Ising model on the hexagonal lattice of chains, with J₁, J₂, J₃, J₄, J₅ and h

The infinite hexagonal lattice of chains consists of the integer points (x, y, z), with metric R² = 3x² + 3xy + 3y² + 2z². Each site has a spin σ = ±1, and H = Σ J σᵢσⱼ − Σ h σᵢ, counting each pair once, with couplings labelled by symmetry class.

class | R² | example | pairs per site
1 | 2 | (0,0,0) to (0,0,1) | 1
2 | 3 | (0,0,0) to (1,0,0) | 3
3 | 5 | (0,0,0) to (1,0,1) | 6
4 | 8 | (0,0,0) to (0,0,2) | 1
5 | 9 | (0,0,0) to (1,1,0) | 3

Bound the ground-state energy per site, E₀, for (J₁, J₂, J₃, J₄, J₅, h) = (3, −1, 1, 1, 1, 21), (4, 2, 2, 1, −1, 38), (8, 1, 1, 2, −1, 30), (8, 7, 3, −5, 5, 73), (4, 3, 3, 1, −2, 45) and (20, 13, 7, 9, 2, 38).

With spatial averages M = ⟨σ⟩ and C = ⟨σᵢσⱼ⟩, the energy per site is E = J₁C₁ + 3J₂C₂ + 6J₃C₃ + J₄C₄ + 3J₅C₅ − hM. An inequality that holds in every state of a small cluster can be averaged over all the cluster's symmetry images. That makes it a linear constraint on these moments in any configuration, periodic or not. Below, a, b, c, … are the values on a cluster's sites, in order, and brackets give the classes of their pairs. Each step adds a constraint that the last optimum violates, and minimizes E again. The steps were picked from a wider search, with the final certificate known.

For (3, −1, 1, 1, 1, 21), E = −21M + 3C₁ − 3C₂ + 6C₃ + C₄ + 3C₅. Term by term, E ≥ −37 at the moments (M, C₁, C₂, C₃, C₄, C₅) = (1, −1, 1, −1, −1, −1).
On the pair a (0,0,0), b (1,0,1) [in class 3], L₁ = ⟨(1−a)(1−b)⟩ = 1 − 2M + C₃ ≥ 0. It was −2 at the last optimum; now linear programming gives E ≥ −25 at (1, −1, 1, 1, −1, −1).
On (0,0,0), (0,0,1) [in class 1], L₂ = ⟨(1−a)(1−b)⟩ = 1 − 2M + C₁ ≥ 0. It was −2; now E ≥ −19 at (1, 1, 1, 1, −1, −1).
On (0,0,0), (1,1,0) [in class 5], L₃ = ⟨(1−a)(1−b)⟩ = 1 − 2M + C₅ ≥ 0. It was −2; now E ≥ −16 at (0, −1, 1, −1, −1, −1).
On the triangle a (0,0,0), b (1,0,0), c (1,1,0) [ab, bc in class 2; ac in 5], ⟨(a−b+c)²⟩ = 3 − 4C₂ + 2C₅ ≥ 1, as the sum is odd, so L₄ = 1 − 2C₂ + C₅ ≥ 0. It was −2; now E ≥ −13 at (1, 1, 1, 1, −1, 1).
On (0,0,0), (0,0,2) [in class 4], L₅ = ⟨(1−a)(1−b)⟩ = 1 − 2M + C₄ ≥ 0. It was −2, but (0, −1, 0, −1, −1, −1) still reaches −13.
On (2,0,0), (0,1,0), (1,2,0) [all pairs in class 5], (a+b+c)² ≥ 1 gives L₆ = 1 + 3C₅ ≥ 0. It was −2; now E ≥ −37/3 at (1/3, −1/3, 1/3, −1/3, −1/3, −1/3).
On the centred triangle a (1,−1,0), b (−1,0,0), c (0,0,0), d (0,1,0) [ac, bc, cd in 2; ab, ad, bd in 5], ⟨(a+b−c+d−1)²⟩ = 5 − 4M − 6C₂ + 6C₅ ≥ 1, so L₇ = 2 − 2M − 3C₂ + 3C₅ ≥ 0. It was −2/3; now E ≥ −12 at (0, −1, 1/3, −1, −1, −1/3).
On the tetrahedron a (0,0,−1), b (−1,0,0), c (0,1,0), d (0,0,1) [ab, ac, bd, cd in 3; ad in 4; bc in 5], ⟨(a+b+c+d−1)²⟩ = 5 − 8M + 8C₃ + 2C₄ + 2C₅ ≥ 1, so L₈ = 2 − 4M + 4C₃ + C₄ + C₅ ≥ 0. It was −10/3; now E ≥ −127/11 at (5/11, −1/11, 7/11, −1/11, −1/11, 3/11).
On a (0,0,−1), b (1,−1,0), c (−1,0,0), d (0,1,0), e (0,0,1) [ab, ac, ad, be, ce, de in 3; ae in 4; bc, bd, cd in 5], ⟨(a+b+c+d+e−2)²⟩ = 9 − 20M + 12C₃ + 2C₄ + 6C₅ ≥ 1, so L₉ = 4 − 10M + 6C₃ + C₄ + 3C₅ ≥ 0. It was −4/11; now E ≥ −23/2 at (1/2, 0, 2/3, 0, 0, 1/3).
The certificate is E + 23/2 = (21/4)L₁ + 3L₂ + (3/8)L₄ + (7/8)L₅ + (3/4)L₇ + (1/8)L₉, in which no term is negative. From above, a search of periodic cells suggests σ = −1 only at (0,0,0), (0,1,0), with periods (1,0,0), (1,−2,2), (−1,2,2) (8-site cell). Per cell 4 of 8, 4 of 24, 24 of 48, 4 of 8 and 8 of 24 pairs are antiparallel, which matches the optimum, so E₀ = −23/2.
Relative to the ordering energy (a uniformly random configuration’s energy minus this one’s), 23/2, the gap went 222%, 117%, 65%, 39%, 13%, 13%, 7.2%, 4.3%, 0.40%, 0, and dropping one constraint reopens it to 30% (L₁), 48% (L₂), 0.87% (L₄), 13% (L₅), 2.6% (L₇) or 0.40% (L₉). For general couplings the multipliers are (3h − 6J₁ − 6J₂ − 12J₃ − 6J₄ − 12J₅)/4 on L₁, J₁ on L₂, (6J₁ − 18J₂ + 36J₃ + 6J₄ − 12J₅ − 3h)/8 on L₄, (6J₄ + h − 2J₁ − 2J₂ − 12J₃ − 4J₅)/8 on L₅, (2J₂ + 4J₅ + h − 2J₁ − 12J₃ − 2J₄)/4 on L₇ and (2J₁ + 2J₂ + 12J₃ + 2J₄ + 4J₅ − h)/8 on L₉. Varying h alone, the proof holds for 18 ≤ h ≤ 22. Above 22 the structure is beaten by σ = +1 everywhere, with moments (1, 1, 1, 1, 1, 1).

For (4, 2, 2, 1, −1, 38), E = −38M + 4C₁ + 6C₂ + 12C₃ + C₄ − 3C₅. With L₁ to L₉, E ≥ −30 at (1, 1, −1, 1, 1, 1).
On (0,0,0), (1,0,0) [in class 2], L₁₀ = ⟨(1−a)(1−b)⟩ = 1 − 2M + C₂ ≥ 0. It was −2; now E ≥ −24 at (0, −1, −1, −1, 1, 1).
On (0,0,0), (1,0,0), (0,0,1) [ac in 1; ab in 2; bc in 3], (a+b+c)² ≥ 1 gives L₁₁ = 1 + C₁ + C₂ + C₃ ≥ 0. It was −2; now E ≥ −70/3 at (1/3, −1/3, −1/3, −1/3, −1/3, 1).
On the rectangle a (0,0,0), b (1,0,0), c (0,0,1), d (1,0,1) [ac, bd in 1; ab, cd in 2; ad, bc in 3], ⟨(a+b+c+d−1)²⟩ = 5 − 8M + 4C₁ + 4C₂ + 4C₃ ≥ 1, so L₁₂ = 1 − 2M + C₁ + C₂ + C₃ ≥ 0. It was −2/3; now E ≥ −22 at (1/2, 0, 0, 0, 0, 1).
On a (0,0,0), b (1,0,0), c (0,1,0), d (0,0,1), e (1,0,1) [ad, be in 1; ab, ac, bc, de in 2; ae, bd, cd, ce in 3], ⟨(a+b+c+d+e−2)²⟩ = 9 − 20M + 4C₁ + 8C₂ + 8C₃ ≥ 1, so L₁₃ = 2 − 5M + C₁ + 2C₂ + 2C₃ ≥ 0. It was −1/2; now E ≥ −106/5 at (3/5, 1/5, 1/5, 1/5, 1/5, 1).
On a (0,0,0), b (1,0,0), c (0,1,0), d (0,0,1), e (1,0,1), f (0,1,1) [ad, be, cf in 1; ab, ac, bc, de, df, ef in 2; ae, af, bd, bf, cd, ce in 3], ⟨(a+b+c+d+e+f−3)²⟩ = 15 − 36M + 6C₁ + 12C₂ + 12C₃ ≥ 1, so L₁₄ = 7 − 18M + 3C₁ + 6C₂ + 6C₃ ≥ 0. It was −4/5; now E ≥ −62/3 at (2/3, 1/3, 1/3, 1/3, 1/3, 1).
The certificate is E + 62/3 = 8L₁ + 2L₂ + L₅ + 2L₁₀ + (2/3)L₁₄ + 3(1 − C₅). Take σ = −1 only where 2x − 2y − z ≡ 0 mod 6 (6-site cell). Per cell 2 of 6, 6 of 18, 12 of 36, 2 of 6 and 0 of 18 pairs are antiparallel, which matches the optimum, so E₀ = −62/3.
Relative to the ordering energy, 62/3, the gap went 45%, 16%, 13%, 6.5%, 2.6%, 0, and dropping one constraint reopens it to 26% (L₁), 13% (L₂), 6.5% (L₅), 6.5% (L₁₀) or 2.6% (L₁₄). The simpler choice of σ = −1 only where 2y + z ≡ 0 mod 4 (4-site cell) has moments (1/2, 0, 1/3, 0, 0, 1/3), so the certificate's nonzero terms are L₁₀ = 1/3 and 1 − C₅ = 2/3, and it lies 2·(1/3) + 3·(2/3) = 8/3 above the lower bound.

For (8, 1, 1, 2, −1, 30), E = −30M + 8C₁ + 3C₂ + 6C₃ + 2C₄ − 3C₅. With L₁ to L₁₄, E ≥ −52/3 at (1/3, −1/3, 1/3, −1/3, −1/3, 1).
On a (0,0,−1), b (0,0,0), c (1,0,0), d (0,1,0), e (0,0,1) [ab, be in 1; bc, bd, cd in 2; ac, ad, ce, de in 3; ae in 4], ⟨(a+b+c+d+e−2)²⟩ = 9 − 20M + 4C₁ + 6C₂ + 8C₃ + 2C₄ ≥ 1, so L₁₅ = 4 − 10M + 2C₁ + 3C₂ + 4C₃ + C₄ ≥ 0. It was −2/3; now E ≥ −17 at (1/2, 0, 1/3, 0, 0, 1).
The certificate is E + 17 = (5/2)L₁ + (25/4)L₂ + (3/2)L₅ + (1/4)L₁₄ + (1/2)L₁₅ + 3(1 − C₅). Take σ = −1 only where 4x − 4y + 3z ≡ 0, 2, 4 mod 12 (12-site cell). Per cell 6 of 12, 12 of 36, 36 of 72, 6 of 12 and 0 of 36 pairs are antiparallel, which matches the optimum, so E₀ = −17.
Relative to the ordering energy, 17, the gap went 2.0%, 0, and dropping one constraint reopens it to 5.9% (L₁), 59% (L₂), 12% (L₅), 1.2% (L₁₄) or 2.0% (L₁₅). As C₁ = −(1/2)L₁ + (3/4)L₂ − (1/2)L₅ − (1/4)L₁₄ + (1/2)L₁₅, any configuration within ε of E₀ has −ε ≤ C₁ ≤ ε.

For (8, 7, 3, −5, 5, 73), E = −73M + 8C₁ + 21C₂ + 18C₃ − 5C₄ + 15C₅. With L₁ to L₁₅, E ≥ −350/9 at (1/3, 5/9, −1/3, −1/9, 1, −1/3).
On the sites of L₇, ⟨(a+b+c+d−1)²⟩ = 5 − 8M + 6C₂ + 6C₅ ≥ 1, so L₁₆ = 2 − 4M + 3C₂ + 3C₅ ≥ 0. It was −4/3; now E ≥ −110/3 at (1/3, −1/3, 1/9, −1/9, 1, −1/3).
On a (1,−1,0), b (−1,0,0), c (0,0,0), d (0,1,0), e (0,0,1) [ce in 1; ac, bc, cd in 2; ae, be, de in 3; ab, ad, bd in 5], ⟨(a+b+c+d+e−2)²⟩ = 9 − 20M + 2C₁ + 6C₂ + 6C₃ + 6C₅ ≥ 1, so L₁₇ = 4 − 10M + C₁ + 3C₂ + 3C₃ + 3C₅ ≥ 0. It was −2/3; now E ≥ −71/2 at (1/2, 0, 0, 1/3, 1, 0).
The certificate is E + 71/2 = (51/8)L₃ + (3/8)L₁₀ + 2L₁₄ + (7/8)L₁₆ + 2L₁₇ + 5(1 − C₄). Take σ = −1 only at (0,0,0), with periods (1,0,1), (1,0,−1), (−1,2,1) (4-site cell). Per cell 2 of 4, 6 of 12, 8 of 24, 0 of 4 and 6 of 12 pairs are antiparallel, which matches the optimum, so E₀ = −71/2.
Relative to the ordering energy, 71/2, the gap went 9.5%, 3.3%, 0, and dropping one constraint reopens it to 2.3% (L₃), 0.28% (L₁₀), 2.5% (L₁₄) or 3.3% (L₁₇). Dropping just L₁₆ costs nothing. The simpler choice of σ = −1 only where y − z ≡ 0 mod 3 (3-site cell) has moments (1/3, −1/3, 1/9, 1/9, −1/3, −1/3), so the certificate's nonzero terms are L₁₀ = 4/9, L₁₄ = 4/3 and 1 − C₄ = 4/3, and it lies (3/8)·(4/9) + 2·(4/3) + 5·(4/3) = 19/2 above the lower bound.

For (4, 3, 3, 1, −2, 45), E = −45M + 4C₁ + 9C₂ + 18C₃ + C₄ − 6C₅. With L₁ to L₁₇, E ≥ −79/3 at (1/3, 1, −1/3, −1/3, −1/3, 1).
On the tetrahedron a (0,0,−1), b (1,0,0), c (0,1,0), d (0,0,1) [bc in 2; ab, ac, bd, cd in 3; ad in 4], ⟨(a+b+c+d−1)²⟩ = 5 − 8M + 2C₂ + 8C₃ + 2C₄ ≥ 1, so L₁₈ = 2 − 4M + C₂ + 4C₃ + C₄ ≥ 0. It was −4/3; now E ≥ −155/6 at (1/2, 2/3, 0, 0, 0, 1).
On a (0,0,0), b (1,0,0), c (0,1,0), d (0,0,1), e (1,0,1), f (0,1,1), g (0,0,2), add these lines, whose means follow the arrows:
  −d − 2g − 3(a + b + c + e + f) → −18M
  be + cf − dg → C₁
  ab + ac + bc + ef → 4C₂
  ae + af + bd + bf + cd + ce + eg + fg → 8C₃
  ag → C₄
Over 2⁷ states the least sum is −8, so L₁₉ = 8 − 18M + C₁ + 4C₂ + 8C₃ + C₄ ≥ 0. It was −1/3; now E ≥ −77/3 at (5/9, 5/9, 1/9, 1/9, 1/9, 1).
The certificate is E + 77/3 = 7L₁ + (1/2)L₅ + (7/6)L₁₄ + (1/2)L₁₉ + 6(1 − C₅). Take σ = −1 only where 3x − 3y − z ≡ 0, 1 mod 9 (9-site cell). Per cell 2 of 9, 12 of 27, 24 of 54, 4 of 9 and 0 of 27 pairs are antiparallel, which matches the optimum, so E₀ = −77/3.
Relative to the ordering energy, 77/3, the gap went 2.6%, 0.65%, 0, and dropping one constraint reopens it to 9.1% (L₁), 1.3% (L₅), 3.6% (L₁₄) or 0.65% (L₁₉). For general couplings the multipliers are h − 6J₂ − 6J₃ − 2J₄ on L₁, (2J₁ − 6J₂ − 12J₃ + 4J₄ + h)/6 on L₅, (3J₂ + h − 4J₁ − 12J₃ − 2J₄)/3 on L₁₀, (8J₁ − 6J₂ − 12J₃ − 2J₄ + h)/18 on L₁₄, (6J₂ + 12J₃ + 2J₄ − 2J₁ − h)/6 on L₁₉ and −3J₅ on (1 − C₅). Varying h alone, the proof holds for 45 ≤ h ≤ 48. Above 48 the structure is beaten by σ = −1 only where 2x − 2y − z ≡ 0 mod 6 (6-site cell), with moments (2/3, 1/3, 1/3, 1/3, 1/3, 1).

For (20, 13, 7, 9, 2, 38), E = −38M + 20C₁ + 39C₂ + 42C₃ + 9C₄ + 6C₅. With L₁ to L₁₉, E ≥ −46 at (0, 0, −1, 0, −1, 1/3).
On a (0,0,−1), b (0,0,0), c (1,0,0), d (−1,1,0), e (0,1,0), f (0,0,1) [ab, bf in 1; bc, bd, be, ce, de in 2; ac, ad, ae, cf, df, ef in 3; af in 4; cd in 5], ⟨(a+b+c+d+e+f−1)²⟩ = 7 − 12M + 4C₁ + 10C₂ + 12C₃ + 2C₄ + 2C₅ ≥ 1, so L₂₀ = 3 − 6M + 2C₁ + 5C₂ + 6C₃ + C₄ + C₅ ≥ 0. It was −8/3; now E ≥ −94/3 at (0, −2/3, −1, 2/3, −1, 1/3).
On (0,0,0), (0,0,1), (0,0,2) [ab, bc in 1; ac in 4], (a+b+c)² ≥ 1 gives L₂₁ = 1 + 2C₁ + C₄ ≥ 0. It was −4/3; now E ≥ −88/3 at (−1/3, 0, −1, 0, −1, 1).
On a (1,0,−1), b (0,0,0), c (1,0,0), d (2,0,0), e (0,1,0), f (1,1,0), g (1,0,1), add:
  −(a + b + d + g) − 2(c + e + f) → −10M
  3(ac + cg) → 6C₁
  4(ce + cf) + 3ef + 2(bc + be + cd + df) → 19C₂
  2(ae + af + eg + fg) + ab + ad + bg + dg → 12C₃
  2ag → 2C₄
  bf + de → 2C₅
Over 2⁷ states the least sum is −9, so L₂₂ = 9 − 10M + 6C₁ + 19C₂ + 12C₃ + 2C₄ + 2C₅ ≥ 0. It was −20/3; now E ≥ −132/5 at (−3/5, 0, −1/5, −4/5, −1, 1/5).
On a (0,0,−1), b (1,0,−1), c (1,−1,0), d (0,0,0), e (1,0,0), f (0,1,0), g (0,0,1), k (1,0,1), add:
  −(a + b + c + d + e + f + g + k) → −8M
  2(ad + be + dg + ek) → 8C₁
  3de + 2(cd + ce + df + ef) → 11C₂
  ac + ae + af + bc + bd + bf + cg + ck + dk + eg + fg + fk → 12C₃
  2(ag + bk) → 4C₄
  cf → C₅
Over 2⁸ states the least sum is −8, so L₂₃ = 8 − 8M + 8C₁ + 11C₂ + 12C₃ + 4C₄ + C₅ ≥ 0. It was −14/5; now E ≥ −224/9 at (0, −2/3, −5/27, −4/27, 1/3, −5/27).
On a (0,0,0), b (1,0,0), c (0,1,0), d (0,0,1), e (1,0,1), f (0,1,1), g (1,1,1), k (1,0,2), l (0,1,2), add:
  −2(b + c + d + g + k + l) − 4(e + f) → −20M
  4(be + cf + ek + fl) → 16C₁
  8ef + 4(de + df + eg + fg) + 2(bc + kl) + ab + ac → 30C₂
  4(bf + ce + el + fk) + 2(bd + bg + cd + cg + dk + dl + gk + gl) → 32C₃
  2(bk + cl) → 4C₄
  2dg → 2C₅
  bl + ck − (ak + al) → 0, in a further class 6, with R² = 11
Over 2⁹ states the least sum is −16, so L₂₄ = 8 − 10M + 8C₁ + 15C₂ + 16C₃ + 2C₄ + C₅ ≥ 0. It was −2; now E ≥ −170/7 at (1/7, −1/7, −1/3, 1/21, −5/7, 5/21).
The certificate is E + 170/7 = (4/21)L₅ + (97/21)L₂₀ + (32/21)L₂₁ + (1/3)L₂₂ + (2/7)L₂₃ + (3/7)L₂₄. Take σ = −1 only where 3x − y + 2z ≡ 0, 1, 2 mod 7 (7-site cell). Per cell 4 of 7, 14 of 21, 20 of 42, 6 of 7 and 8 of 21 pairs are antiparallel, which matches the optimum, so E₀ = −170/7.
Relative to the ordering energy, 170/7, the gap went 89%, 29%, 21%, 8.7%, 2.5%, 0, and dropping one constraint reopens it to 0.17% (L₅), 8.5% (L₂₀), 2.0% (L₂₁), 2.4% (L₂₂), 0.47% (L₂₃) or 2.5% (L₂₄). As M = 1/7 − (3/7)L₅ − (1/7)L₂₀ − (3/7)L₂₁ + (5/14)L₂₃ − (3/14)L₂₄, any configuration within ε of E₀ has 1/7 − (9/4)ε ≤ M ≤ 1/7 + (5/4)ε.

The searches whose results were kept took 2 s.